Raising a lower bound with dressed operators: one C–As σ bond and one C–H σ bond of the molecule C[As](F)F

The molecule CH₃AsF₂ (SMILES C[As](F)F, with its heavy atoms numbered from the left). Bond lengths in Å: C–As 1.96; C–H7 1.09. We keep 4 electrons in 4 delocalized RHF/def2-SVP orbitals, named by their main parts, and freeze the other 56. Filled in the mean field: 1 = σ(C–H7) + σ(C–As), 2 = σ(C–H7) − σ(C–As). Empty: 3 = σ*(C–As), 4 = σ*(C–H7).

Let a_p and b_p remove an up and a down electron from orbital p, and E_pq = a_p†a_q + b_p†b_q. Then H = Σ h_pq E_pq + ½ Σ (pq|rs) (E_pq E_rs − δ_qr E_ps) is defined by these rounded integrals, with h_pq = h_qp and (pq|rs) = (qp|rs) = (rs|pq). Any others are set to zero. That can drop small repulsion integrals, apart from their mean field, which we add to h. With that and the rounding, this H is only a model of the active space. Energies are in millihartree.
h11 = −2229, h22 = −1922, h33 = −1222, h44 = −1273, h12 = −39, h13 = −204, h14 = −128, h23 = 166, h24 = −73, h34 = −34
(11|11) = 587, (11|22) = 491, (11|33) = 418, (11|44) = 544, (22|22) = 486, (22|33) = 417, (22|44) = 475, (33|33) = 435, (33|44) = 362, (44|44) = 627
(12|12) = 119, (13|13) = 59, (14|14) = 87, (23|23) = 70, (24|24) = 80, (34|34) = 19
(11|12) = 42, (11|13) = 83, (11|14) = 42, (11|23) = −58, (11|24) = 4, (11|34) = 27, (22|12) = −3, (22|13) = 48, (22|14) = 28, (22|23) = −51, (22|24) = 33, (22|34) = −5, (33|12) = −62, (33|13) = 46, (33|14) = 58, (33|23) = −21, (33|24) = 47, (33|34) = −6, (44|12) = 111, (44|13) = 69, (44|14) = −3, (44|23) = −89, (44|24) = −7, (44|34) = 17
(12|14) = −31, (12|23) = −25, (12|24) = −30, (12|34) = 12, (13|14) = 33, (13|23) = −47, (13|24) = 20, (13|34) = 11, (14|23) = −11, (14|24) = 66, (23|24) = −23, (23|34) = 4, (24|34) = −21

E₀ is the lowest energy of this finite-basis H for 4 electrons with total spin 0. ⟨H⟩ is linear in the moments γ_pq = ⟨E_pq⟩ and Γ(pq|rs) = ⟨E_pq E_rs⟩ − δ_qr γ_ps, the spin-free one- and two-electron reduced density matrices (RDMs). As H is real, we can take the state to be real, with γ_pq = γ_qp and Γ(pq|rs) = Γ(rs|pq) = Γ(qp|sr). Minimizing ⟨H⟩ over all values of the moments that meet a chosen set of necessary conditions is a semidefinite program, and gives a lower bound (the variational 2-RDM method, or bootstrap).

Our operators are the excitations E_pq, the triplet excitations M_pq = √6 b_p†a_q, the singlet pairs S_pq = b_q a_p + b_p a_q, the triplet pairs T_pq = √6 a_q a_p, the hole pairs S† and T†, and c_p = √2 a_p and c†. The square roots only clear fractions. Averaging a state over all directions of its spin leaves γ and Γ unchanged, so we always do so, for trial states too. Then γ and Γ determine the averages of our operators' products. Normal ordering gives
⟨E_pq†E_rs⟩ = δ_pr γ_qs + Γ(qp|rs)
⟨S_pq†S_rs⟩ = Γ(pr|qs) + Γ(ps|qr)
For holes, add 2δ_pq w_rs + 2δ_rs w_pq − δ_ps w_rq − δ_rq w_ps to each Γ(pq|rs), where w = δ − γ.

The N-representability conditions that we impose are:
- Sum rules, two for the number of electrons and one for the total spin: Σ γ_pp = 4, Σ_r Γ(pq|rr) = 3γ_pq and Σ_r Γ(pr|rq) = 0.
- Box bounds: 0 ≤ γ_pp ≤ 2, 0 ≤ Γ(pp|qq) ≤ 4, and any other γ is within ±1 and Γ within ±2.
- ⟨A†A⟩ ≥ 0 for each single operator A above.
- The square O†O has ⟨O†O⟩ ≥ 0 for every real combination O of the operators in a chosen basis, so that their moment matrix ⟨A†B⟩ is positive semidefinite. It has a block for each type of operator, and the constant 1 counts as type E. Complete blocks give the P (S, T), Q (S†, T†) and G (E, M) conditions.

This H is small enough to diagonalize, so we do that first. To make a trial state, we take the main kets of the exact lowest state, and optimize and round their amplitudes. This trial state, which we don't normalize, gives an upper bound. In its kets, pq creates the singlet pair a_p†b_q† + a_q†b_p†, and pp creates a_p†b_p†.
ψ = 200|11 22⟩ − 12|11 33⟩ − 10|11 44⟩ − 9|22 44⟩ + 8|12 44⟩ − 7|12 33⟩ − 7|22 33⟩ − 4|22 34⟩ + 3|11 34⟩ − 2|13 24⟩ + 2|33 44⟩
Its energy is U ≈ −5529.038, and its correlation energy, counted from its first ket, is 26. The orbitals hold 1.99, 1.98, 0.02 and 0.02 electrons, each rounded separately. By the gap we mean U minus the lower bound, and by a gain or loss a rise or fall of the lower bound. We also solve with complete blocks beforehand, and use that bound and E₀ to judge our progress and decide when to stop.

We start with these operators in the basis:
Complete blocks: M, S, T, T†
The bound is then −5558.43.

The solver's cost grows with the size of the moment matrix, so here we add dressed operators: fixed combinations of up to 8 terms, each of which takes only one row. To find candidates, we take the matrix that each block would have if it were complete, as 1 − θ times its value at the minimizer plus θ times its value in ψ. We search it for small submatrices with a negative eigenvalue, and round the lowest eigenvectors of the most promising. There are three ways to use each: imposing only its own square, adding it to the basis as one operator, so that it can mix with the others in its block, and adding each of its terms separately. Each way includes the one before. At each step we try each candidate as one operator, and keep the one that gains most. Afterwards we compare the three ways for the winner and a random sample of the others. Choices are made before rounding, and ties or very near ties are broken arbitrarily. Gains, losses and computed bounds follow from the rounded gaps, so a very small gain or loss shows as zero. Moments, matrix entries, weights and other diagnostics are each rounded from unrounded values, so they can disagree in the last digits, or show as zero when small. Numbers are computed in floating point unless they are called proved. Proved bounds are rounded outwards, and the windows between them come from the printed numbers, as do percentages. By the minimizer we mean the optimal moments, taken near their analytic centre if they aren't unique.

The dual solution is a certificate: it writes ⟨H⟩ as the bound plus nonnegative terms, such as weighted squares. A term's slack is its value in ψ, so the slacks add up to the gap and show where the bound, or ψ, falls short. In a tight certificate, an operator's square can therefore have a large weight only if the operator nearly annihilates ψ. A certificate's split into squares isn't unique, so squares that we quote in different places can come from different splits.

Step 1. The gap is 29.39. We try 9 candidates, and show 6.
Slack in each block or other part of the certificate, leaving out any that rounds to zero: M 20.2, S 4.2, T 2.5, T† 2.5.
Terms with most slack, taking at most one from each block: the square of M14 − 0.78 M13 − 0.66 M24 − 0.43 M23 + … with weight 47 has 9; the square of T34 − 0.81 T23 − 0.53 T24 + 0.34 T14 + … with weight 16 has 2.4.
The minimizer has Γ(14|23) = 0.40 (0.02 in ψ; coefficient −22 in ⟨H⟩, counting every term with this moment). For A = E14, B = E23, C = E32 and D = E41,
⟨A†A⟩ = γ44 + Γ(14|41) = 0.04
⟨A†B⟩ = Γ(14|32) = 0.000, ⟨B†B⟩ = γ33 + Γ(23|32) = 0.04
⟨A†C⟩ = Γ(14|23) = 0.40, ⟨B†C⟩ = Γ(23|23) = −0.14, ⟨C†C⟩ = γ22 + Γ(23|32) = 1.96
⟨A†D⟩ = Γ(14|14) = −0.13, ⟨B†D⟩ = Γ(14|23) = 0.40, ⟨C†D⟩ = Γ(14|32) = 0.00, ⟨D†D⟩ = γ11 + Γ(14|41) = 1.96
So O = A − B − 0.3C + 0.3D has ⟨O†O⟩ = −0.21, against 0.24 in ψ.
θ | O | ⟨O†O⟩ | in ψ | gain from its square | as one operator | as separate terms
0 | E13 + E14 − E23 + E24 + 0.4 E31 − 0.4 E32 + 0.4 E41 + 0.4 E42 | −1.1 | 0.64 | 12.31 | 12.31 | 23.61
0 | E14 − E23 + E24 + 0.3 E31 − 0.3 E32 + 0.3 E41 | −0.56 | 0.30 | 12.38 | 12.38 | 18.62
0.7 | E13 + E14 − E23 + E24 + 0.2 E31 − 0.2 E32 + 0.2 E41 + 0.2 E42 | −0.81 | 0.055 | 21.98 | 21.98 | 23.61
0 | E13 + 0.2 E42 | −0.044 | 0.070 | 5.41 | 5.41 | 7.20
0 | E24 + 0.2 E31 | −0.044 | 0.073 | 5.22 | 5.22 | 6.86
0 | E14 − E23 − 0.3 E32 + 0.3 E41 | −0.21 | 0.24 | 5.59 | 5.59 | 12.21
We keep E13 + E14 − E23 + E24 + 0.2 E31 − 0.2 E32 + 0.2 E41 + 0.2 E42. Since E24 takes an electron from the nearly empty σ*(C–H7), it nearly annihilates ψ, and its square averages to only 0.0095 there.

Step 2. The gap is 7.41. We try 6 candidates, and show 5.
Slack by part: E 2.0, M 3.9, S 1.2, T 0.2, T† 0.1.
Terms with most slack: the square of M12 − 0.83 M21 + 0.27 M33 + 0.2 M24 + … with weight 25 has 2.1; the square of E13 + E14 − E23 + E24 + … with weight 37 has 2.0.
The off-diagonal moments that lower the minimizer's energy most, relative to ψ, are Γ(12|12) = −0.012 (0.007 in ψ; coefficient 119 in ⟨H⟩), Γ(13|13) = −0.095 (−0.070 in ψ; coefficient 59 in ⟨H⟩) and Γ(14|14) = −0.105 (−0.090 in ψ; coefficient 87 in ⟨H⟩).
The minimizer has Γ(12|12) = −0.012 (0.007 in ψ; coefficient 119 in ⟨H⟩). For A = S11†, B = S22† and C = S33†,
⟨A†A⟩ = 4 − 4γ11 + 2Γ(11|11) = 0.032
⟨A†B⟩ = 2Γ(12|12) = −0.024, ⟨B†B⟩ = 4 − 4γ22 + 2Γ(22|22) = 0.040
⟨A†C⟩ = 2Γ(13|13) = −0.19, ⟨B†C⟩ = 2Γ(23|23) = −0.26, ⟨C†C⟩ = 4 − 4γ33 + 2Γ(33|33) = 3.96
So O = A + B + 0.1C has ⟨O†O⟩ = −0.026, against 0.036 in ψ.
θ | O | ⟨O†O⟩ | in ψ | gain from its square | as one operator | as separate terms
0.7 | E12 + 0.7 E21 − 0.7 E33 + 0.7 E44 + 0.3 E34 + 0.2 E11 − 0.2 E22 | −0.039 | 0.0026 | 1.92 | 1.93 | 2.28
0.7 | E12 + 0.8 E21 − 0.8 E33 + 0.8 E44 | −0.039 | 0.0036 | 1.69 | 1.70 | 1.73
0 | S11† + S22† + 0.1 S33† + 0.1 S44† | −0.074 | 0.0004 | 1.76 | 1.76 | 1.80
0 | S11† + S22† + 0.1 S33† | −0.026 | 0.036 | 0.48 | 0.48 | 0.48
0 | S11† + 0.9 S22† + 0.1 S44† | −0.023 | 0.032 | 0.45 | 0.45 | 0.47
We keep E12 + 0.7 E21 − 0.7 E33 + 0.7 E44 + 0.3 E34 + 0.2 E11 − 0.2 E22. Since E34 takes an electron from the nearly empty σ*(C–H7), it nearly annihilates ψ, and its square averages to only 0.018 there.

Step 3. The gap is 5.48. We try 8 candidates, and show 4.
Terms with most slack: the square of E13 + E14 − E23 + E24 + … with weight 40 has 2.2; the square of M33 + 0.65 M11 + 0.61 M22 + 0.27 M12 + … with weight 104 has 0.9.
Off the diagonal, the energy is lowered most by Γ(11|23) = 0.010 (0.000 in ψ; coefficient −116 in ⟨H⟩), Γ(11|13) = −0.007 (0.000 in ψ; coefficient 166 in ⟨H⟩) and Γ(13|13) = −0.089 (−0.070 in ψ; coefficient 59 in ⟨H⟩).
The minimizer has Γ(12|12) = 0.001 (0.007 in ψ; coefficient 119 in ⟨H⟩). For A = S22†, B = S11†, C = S33† and D = S44†,
⟨A†A⟩ = 4 − 4γ22 + 2Γ(22|22) = 0.015
⟨A†B⟩ = 2Γ(12|12) = 0.002, ⟨B†B⟩ = 4 − 4γ11 + 2Γ(11|11) = 0.013
⟨A†C⟩ = 2Γ(23|23) = −0.22, ⟨B†C⟩ = 2Γ(13|13) = −0.18, ⟨C†C⟩ = 4 − 4γ33 + 2Γ(33|33) = 3.97
⟨A†D⟩ = 2Γ(24|24) = −0.20, ⟨B†D⟩ = 2Γ(14|14) = −0.20, ⟨C†D⟩ = 2Γ(34|34) = 0.01, ⟨D†D⟩ = 4 − 4γ44 + 2Γ(44|44) = 3.97
So O = A + 0.9B + 0.1C + 0.1D has ⟨O†O⟩ = −0.044, against 0.0007 in ψ.
θ | O | ⟨O†O⟩ | in ψ | gain from its square | as one operator | as separate terms
0.7 | E14 + E24 + 0.1 E42 + 0.08 E41 + 0.04 E31 − 0.03 E32 | −0.0084 | 0.00045 | 1.06 | 1.79 | 2.61
0 | E14 + E24 + 0.1 E41 + 0.1 E42 + 0.06 E31 | −0.0044 | 0.0028 | 0.31 | 1.21 | 1.76
0 | S22† + 0.9 S11† + 0.1 S33† + 0.1 S44† | −0.044 | 0.0007 | 0.32 | 0.32 | 0.33
0 | S22† + 0.05 S33† + 0.05 S44† | −0.0073 | 0.0024 | 0.15 | 0.15 | 0.15
We keep E14 + E24 + 0.1 E42 + 0.08 E41 + 0.04 E31 − 0.03 E32. To see why E14 and E41 go together, note that E14|22 44⟩ = E41|11 22⟩. These kets have amplitudes −9 and 200 in ψ, so they cancel in E14 + 0.045 E41. Its square averages to 0.0042 in ψ, against 0.0083 for E14 alone.

Step 4. The gap is 3.69. We try 6 candidates, and show 5.
Slack by part: E 0.70, M 1.67, S 0.48, T 0.42, T† 0.42.
Terms with most slack: the square of M33 + 0.47 M12 − 0.26 M43 − 0.14 M22 + … with weight 55 has 0.8; the square of E14 + E24 − 0.27 E12 − 0.19 E21 + … with weight 183 has 0.5; the square of S13 − 0.99 S23 + 0.47 S14 + 0.33 S24 + … with weight 69 has 0.33.
Off the diagonal, the energy is lowered most by Γ(14|14) = −0.117 (−0.090 in ψ; coefficient 87 in ⟨H⟩), Γ(13|13) = −0.094 (−0.070 in ψ; coefficient 59 in ⟨H⟩) and Γ(13|14) = −0.058 (−0.040 in ψ; coefficient 66 in ⟨H⟩).
For A = S22†, B = S33† and C = S44†,
⟨A†A⟩ = 4 − 4γ22 + 2Γ(22|22) = 0.016
⟨A†B⟩ = 2Γ(23|23) = −0.251, ⟨B†B⟩ = 4 − 4γ33 + 2Γ(33|33) = 3.96
⟨A†C⟩ = 2Γ(24|24) = −0.19, ⟨B†C⟩ = 2Γ(34|34) = 0.01, ⟨C†C⟩ = 4 − 4γ44 + 2Γ(44|44) = 3.96
So O = A + 0.06B + 0.05C has ⟨O†O⟩ = −0.0089, against 0.0020 in ψ.
θ | O | ⟨O†O⟩ | in ψ | gain from its square | as one operator | as separate terms
0 | E11 − E22 + 0.7 E34 + 0.7 E43 | −0.021 | 0.026 | 0.16 | 0.19 | 0.21
0 | E34 + 0.9 E11 − 0.9 E22 | −0.011 | 0.029 | 0.08 | 0.10 | 0.11
0.7 | E23 − 0.6 E13 + 0.5 E14 + 0.07 E32 − 0.05 E31 − 0.01 E42 | −0.0067 | 0.00027 | 0.24 | 0.50 | 0.95
0.7 | E23 + 0.6 E14 − 0.5 E13 + 0.07 E32 − 0.04 E31 | −0.0065 | 0.00027 | 0.18 | 0.36 | 0.85
0 | S22† + 0.06 S33† + 0.05 S44† | −0.0089 | 0.0020 | 0.12 | 0.12 | 0.13
We keep E23 − 0.6 E13 + 0.5 E14 + 0.07 E32 − 0.05 E31 − 0.01 E42. Note that E23|11 33⟩ = E32|11 22⟩. These kets have amplitudes −12 and 200 in ψ, so they cancel in E23 + 0.06 E32. Its square averages to 0.0032 in ψ, against 0.010 for E23 alone.

Step 5. The gap is 3.19. We try 8 candidates, and show 5.
For A = S22†, B = S33† and C = S44†,
⟨A†A⟩ = 4 − 4γ22 + 2Γ(22|22) = 0.016
⟨A†B⟩ = 2Γ(23|23) = −0.25, ⟨B†B⟩ = 4 − 4γ33 + 2Γ(33|33) = 3.96
⟨A†C⟩ = 2Γ(24|24) = −0.20, ⟨B†C⟩ = 2Γ(34|34) = 0.02, ⟨C†C⟩ = 4 − 4γ44 + 2Γ(44|44) = 3.96
So O = A + 0.06B + 0.05C has ⟨O†O⟩ = −0.010, against 0.0020 in ψ.
θ | O | ⟨O†O⟩ | in ψ | gain from its square | as one operator | as separate terms
0 | E43 + 0.7 E11 − 0.7 E22 − 0.4 E12 + 0.2 E21 | −0.017 | 0.017 | 0.20 | 0.22 | 0.40
0.7 | E13 + 0.9 E14 − 0.5 E23 + 0.4 E24 + 0.09 E31 + 0.09 E41 − 0.08 E32 + 0.08 E42 | −0.0078 | 0.00053 | 0.22 | 0.33 | 0.45
0.7 | E13 + 0.7 E14 − 0.6 E23 + 0.08 E31 − 0.08 E32 + 0.06 E41 + 0.06 E42 | −0.0053 | 0.00036 | 0.12 | 0.31 | 0.45
0 | S22† + 0.9 S11† + 0.1 S33† + 0.1 S44† | −0.059 | 0.0007 | 0.40 | 0.40 | 0.40
0 | S22† + 0.06 S33† + 0.05 S44† | −0.010 | 0.0020 | 0.18 | 0.18 | 0.18
We keep S22† + 0.9 S11† + 0.1 S33† + 0.1 S44†. Note that S22†|11 44⟩ = S44†|11 22⟩. These kets have amplitudes −10 and 200 in ψ, so they cancel in S22† + 0.05 S44†. Its square averages to 0.016 in ψ, against 0.026 for S22† alone.

Step 6. The gap is 2.792. We try 10 candidates, and show 5.
The minimizer has Γ(12|21) = −1.970 (−1.962 in ψ; coefficient 119 in ⟨H⟩) and Γ(12|34) = 0.008 (0.003 in ψ; coefficient 24 in ⟨H⟩). For A = E12, B = E43 and C = E21,
⟨A†A⟩ = γ22 + Γ(12|21) = 0.010
⟨A†B⟩ = Γ(12|34) = 0.0084, ⟨B†B⟩ = γ33 + Γ(34|43) = 0.011
⟨A†C⟩ = Γ(12|12) = 0.009, ⟨B†C⟩ = Γ(12|43) = −0.008, ⟨C†C⟩ = γ11 + Γ(12|21) = 0.015
So O = A − B − 0.8C has ⟨O†O⟩ = −0.013, against 0.023 in ψ.
θ | O | ⟨O†O⟩ | in ψ | gain from its square | as one operator | as separate terms
0.7 | E12 + 0.7 E34 − 0.7 E43 − 0.4 E21 − 0.3 E33 + 0.3 E44 | −0.025 | 0.0066 | 0.487 | 0.646 | 0.782
0 | E43 − 0.8 E12 + 0.7 E21 + 0.3 E11 − 0.3 E22 | −0.016 | 0.015 | 0.223 | 0.411 | 0.708
0 | E12 − E43 − 0.8 E21 | −0.013 | 0.023 | 0.130 | 0.351 | 0.591
0 | S12† − 0.6 S14† − 0.3 S24† − 0.03 S33† + 0.03 S44† | −0.0014 | 0.0018 | 0.006 | 0.006 | 0.009
0.7 | S12† − 0.53 S22† − 0.24 S11† − 0.2 S14† − 0.1 S24† − 0.076 S33† + 0.015 S34† | −0.00088 | 0.00020 | 0.006 | 0.006 | 0.015
We keep E12 + 0.7 E34 − 0.7 E43 − 0.4 E21 − 0.3 E33 + 0.3 E44.

Step 7. The gap is 2.146. We try 12 candidates, and show 5.
Slack by part: E 0.77, M 0.66, S 0.57, S† 0.01, T 0.07, T† 0.07.
Terms with most slack: the square of E24 + 0.8 E14 − 0.57 E23 + 0.41 E13 + … with weight 168 has 0.5; the square of S13 + 0.88 S14 − 0.68 S23 + 0.3 S24 + … with weight 53 has 0.5; the square of M11 + 0.86 M22 − 0.27 M34 − 0.23 M33 + … with weight 29 has 0.30.
Off the diagonal, the energy is lowered most by Γ(11|23) = 0.018 (0.000 in ψ; coefficient −116 in ⟨H⟩), Γ(11|13) = −0.007 (0.000 in ψ; coefficient 166 in ⟨H⟩), Γ(22|23) = 0.011 (0.000 in ψ; coefficient −102 in ⟨H⟩) and Γ(13|22) = −0.010 (0.000 in ψ; coefficient 96 in ⟨H⟩).
The minimizer has Γ(11|13) = −0.007 (0.000 in ψ; coefficient 166 in ⟨H⟩) and Γ(12|13) = 0.0025 (0.0000 in ψ; coefficient 0 in ⟨H⟩). For A = S13†, B = S23†, C = S11† and D = S44†,
⟨A†A⟩ = 2 − γ11 − γ33 + Γ(11|33) + Γ(13|31) = 0.0052
⟨A†B⟩ = −γ12 + Γ(12|33) + Γ(13|32) = 0.0062, ⟨B†B⟩ = 2 − γ22 − γ33 + Γ(22|33) + Γ(23|32) = 0.0083
⟨A†C⟩ = −2γ13 + 2Γ(11|13) = −0.0024, ⟨B†C⟩ = 2Γ(12|13) = 0.0051, ⟨C†C⟩ = 4 − 4γ11 + 2Γ(11|11) = 0.0188
⟨A†D⟩ = 2Γ(14|34) = 0.000, ⟨B†D⟩ = 2Γ(24|34) = 0.000, ⟨C†D⟩ = 2Γ(14|14) = −0.194, ⟨D†D⟩ = 4 − 4γ44 + 2Γ(44|44) = 3.96
So O = A − 0.9B + 0.6C + 0.03D has ⟨O†O⟩ = −0.0043, against 0.0071 in ψ.
θ | O | ⟨O†O⟩ | in ψ | gain from its square | as one operator | as separate terms
0 | E13 + 0.9 E14 − 0.4 E23 − 0.1 E32 + 0.1 E41 + 0.07 E31 + 0.07 E42 | −0.012 | 0.0049 | 0.400 | 0.716 | 1.010
0.7 | E13 + 0.9 E14 − 0.5 E23 + 0.07 E31 − 0.07 E32 + 0.07 E41 + 0.06 E42 | −0.013 | 0.0002 | 0.656 | 0.776 | 1.010
0.7 | S22† + 0.8 S11† + 0.6 S13† + 0.5 S14† − 0.4 S23† + 0.4 S24† + 0.09 S33† + 0.08 S44† | −0.016 | 0.0013 | 0.092 | 0.099 | 0.137
0 | S22† + 0.7 S14† + 0.6 S11† + 0.08 S33† + 0.07 S44† | −0.0054 | 0.0032 | 0.046 | 0.063 | 0.070
0 | S13† − 0.9 S23† + 0.6 S11† + 0.03 S44† | −0.0043 | 0.0071 | 0.031 | 0.062 | 0.080
We keep E13 + 0.9 E14 − 0.5 E23 + 0.07 E31 − 0.07 E32 + 0.07 E41 + 0.06 E42. Note that E14|12 44⟩ = −E42|11 22⟩. These kets have amplitudes 8 and 200 in ψ, so they cancel in E14 + 0.04 E42. Its square averages to 0.0051 in ψ, against 0.0083 for E14 alone.

Step 8. The gap is 1.370. We try 11 candidates, and show 5.
Slack by part: E 0.54, M 0.38, S 0.14, S† 0.01, T 0.15, T† 0.15.
The minimizer has Γ(24|42) = −0.0088 (−0.0075 in ψ; coefficient 80 in ⟨H⟩) and γ34 = −0.0013 (0.0000 in ψ; coefficient −68 in ⟨H⟩). For A = E24, B = E23, C = E42 and D = E41,
⟨A†A⟩ = γ44 + Γ(24|42) = 0.00842
⟨A†B⟩ = γ34 + Γ(23|42) = −0.0077, ⟨B†B⟩ = γ33 + Γ(23|32) = 0.0119
⟨A†C⟩ = Γ(24|24) = −0.098, ⟨B†C⟩ = Γ(23|24) = 0.039, ⟨C†C⟩ = γ22 + Γ(24|42) = 1.97
⟨A†D⟩ = Γ(14|24) = −0.078, ⟨B†D⟩ = Γ(14|23) = 0.034, ⟨C†D⟩ = γ12 + Γ(14|42) = 0.01, ⟨D†D⟩ = γ11 + Γ(14|41) = 1.98
So O = A + 0.4B + 0.04C + 0.03D has ⟨O†O⟩ = −0.0013, against 0.00052 in ψ.
θ | O | ⟨O†O⟩ | in ψ | gain from its square | as one operator | as separate terms
0 | E24 + 0.4 E23 + 0.04 E42 + 0.03 E41 | −0.0013 | 0.00052 | 0.031 | 0.148 | 0.234
0.7 | E24 + 0.8 E13 + 0.4 E14 + 0.08 E41 + 0.08 E42 + 0.06 E31 − 0.05 E32 | −0.0037 | 0.00028 | 0.029 | 0.125 | 0.234
0 | E24 + 0.5 E23 + 0.3 E14 + 0.05 E41 + 0.05 E42 | −0.0018 | 0.00065 | 0.046 | 0.157 | 0.234
0 | S11† + 0.8 S12† − 0.8 S23† + 0.7 S13† + 0.1 S44† + 0.05 S34† | −0.011 | 0.0049 | 0.047 | 0.060 | 0.080
0.7 | S11† + 0.9 S12† + 0.5 S13† − 0.5 S23† + 0.08 S44† + 0.05 S34† | −0.0093 | 0.0013 | 0.059 | 0.078 | 0.080
We keep E24 + 0.5 E23 + 0.3 E14 + 0.05 E41 + 0.05 E42. Note that E24|11 44⟩ = E42|11 22⟩. These kets have amplitudes −10 and 200 in ψ, so they cancel in E24 + 0.05 E42. Its square averages to 0.0045 in ψ, against 0.0095 for E24 alone.

Step 9. The gap is 1.213. We try 11 candidates, and show 5.
Terms with most slack: the square of E12 − 0.53 E33 + 0.53 E44 + 0.47 E34 + … with weight 186 has 0.32; the square of M33 − 0.88 M23 − 0.52 M14 + 0.5 M22 + … with weight 37 has 0.18; the square of S23 − 0.81 S24 − 0.8 S13 − 0.78 S14 + … with weight 23 has 0.12.
The minimizer has Γ(13|42) = 0.0078 (0.0060 in ψ; coefficient 40 in ⟨H⟩) and Γ(13|13) = −0.084 (−0.070 in ψ; coefficient 59 in ⟨H⟩). For A = E13, B = E24, C = E31 and D = E32,
⟨A†A⟩ = γ33 + Γ(13|31) = 0.00819
⟨A†B⟩ = Γ(13|42) = 0.00780, ⟨B†B⟩ = γ44 + Γ(24|42) = 0.0095
⟨A†C⟩ = Γ(13|13) = −0.0842, ⟨B†C⟩ = Γ(13|24) = −0.0455, ⟨C†C⟩ = γ11 + Γ(13|31) = 1.97
⟨A†D⟩ = Γ(13|23) = 0.0720, ⟨B†D⟩ = Γ(23|24) = 0.044, ⟨C†D⟩ = γ12 + Γ(13|32) = −0.01, ⟨D†D⟩ = γ22 + Γ(23|32) = 1.97
So O = A − 0.55B + 0.03C − 0.02D has ⟨O†O⟩ = −0.00041, against 0.00049 in ψ.
θ | O | ⟨O†O⟩ | in ψ | gain from its square | as one operator | as separate terms
0 | E13 − 0.5 E24 − 0.2 E21 + 0.2 E34 + 0.17 E11 − 0.16 E22 + 0.03 E31 − 0.03 E32 | −0.0023 | 0.0022 | 0.073 | 0.127 | 0.325
0.7 | E24 − 0.8 E13 − 0.2 E23 − 0.044 E11 + 0.04 E22 + 0.036 E42 + 0.03 E41 | −0.0016 | 0.00048 | 0.048 | 0.071 | 0.203
0 | E13 − 0.55 E24 + 0.03 E31 − 0.02 E32 | −0.00041 | 0.00049 | 0.004 | 0.044 | 0.077
0 | S11† − 0.8 S23† + 0.7 S12† + 0.6 S13† + 0.3 S24† + 0.1 S44† + 0.04 S34† | −0.011 | 0.0059 | 0.044 | 0.053 | 0.081
0 | S11† − 0.9 S23† + 0.8 S12† + 0.6 S13† + 0.1 S44† | −0.0079 | 0.010 | 0.024 | 0.047 | 0.064
We keep E13 − 0.5 E24 − 0.2 E21 + 0.2 E34 + 0.17 E11 − 0.16 E22 + 0.03 E31 − 0.03 E32.

With 9 dressed operators, the bound is −5530.124 and the gap is 1.086. We stop here, because the gap meets our target of 1.147. We did try 11 more candidates, which would have gained up to 0.080, but we leave them out. The operators' squares alone would leave a gap of 2.313, and their separate terms (20 operators) would leave 0.866.
For comparison, a greedy search with up to 9 plain operators picks these, with the gap after each: E13 and E42 → 22.19; E14, E32 and E41 → 11.96; E31 → 9.12; E24 → 6.31; E23 → 5.78. It takes one more step, to a gap of 5.70 with 9 operators added in all, but we undo it because it gains less per operator than this search's threshold for a last step, about 1.5% of the gap. For the dressed operators the threshold was 0.5%, so the comparison isn't on equal terms.

Completing every block, which gives all of P, Q and G, would leave a gap of 0.797. Adding the T1 and T2 conditions as well, ⟨O†O + OO†⟩ ≥ 0 for every cubic O, would leave 0.100.

The sum-of-squares certificate for the conditions that we chose, rounded to rational numbers and verified in exact arithmetic, proves E₀ ≥ −5530.124. These are some of its main squares:
weight | operator | slack
49 | M14 + 0.81 M24 + 0.45 M13 − 0.24 M11 + … | 0.06
41 | M23 − 0.85 M33 − 0.71 M13 − 0.51 M22 + … | 0.11
36 | S44 + 0.49 S33 + 0.16 S24 − 0.09 S34 + … | 0.03
33 | T23† − 0.96 T13† − 0.37 T24† − 0.32 T14† + … | 0.05
33 | T14 + 0.96 T24 + 0.37 T13 − 0.32 T23 + … | 0.05
11 | S33 + 0.19 S24 − 0.13 S34 + 0.12 S14 + … | 0.005

With the trial state, we have proved −5530.124 ≤ E₀ ≤ −5529.037, a window of 1.087, or 4.2% of ψ's correlation energy. Our earlier diagonalization gave E₀ ≈ −5529.137, so the lower bound is off by 0.987 and the upper by 0.100.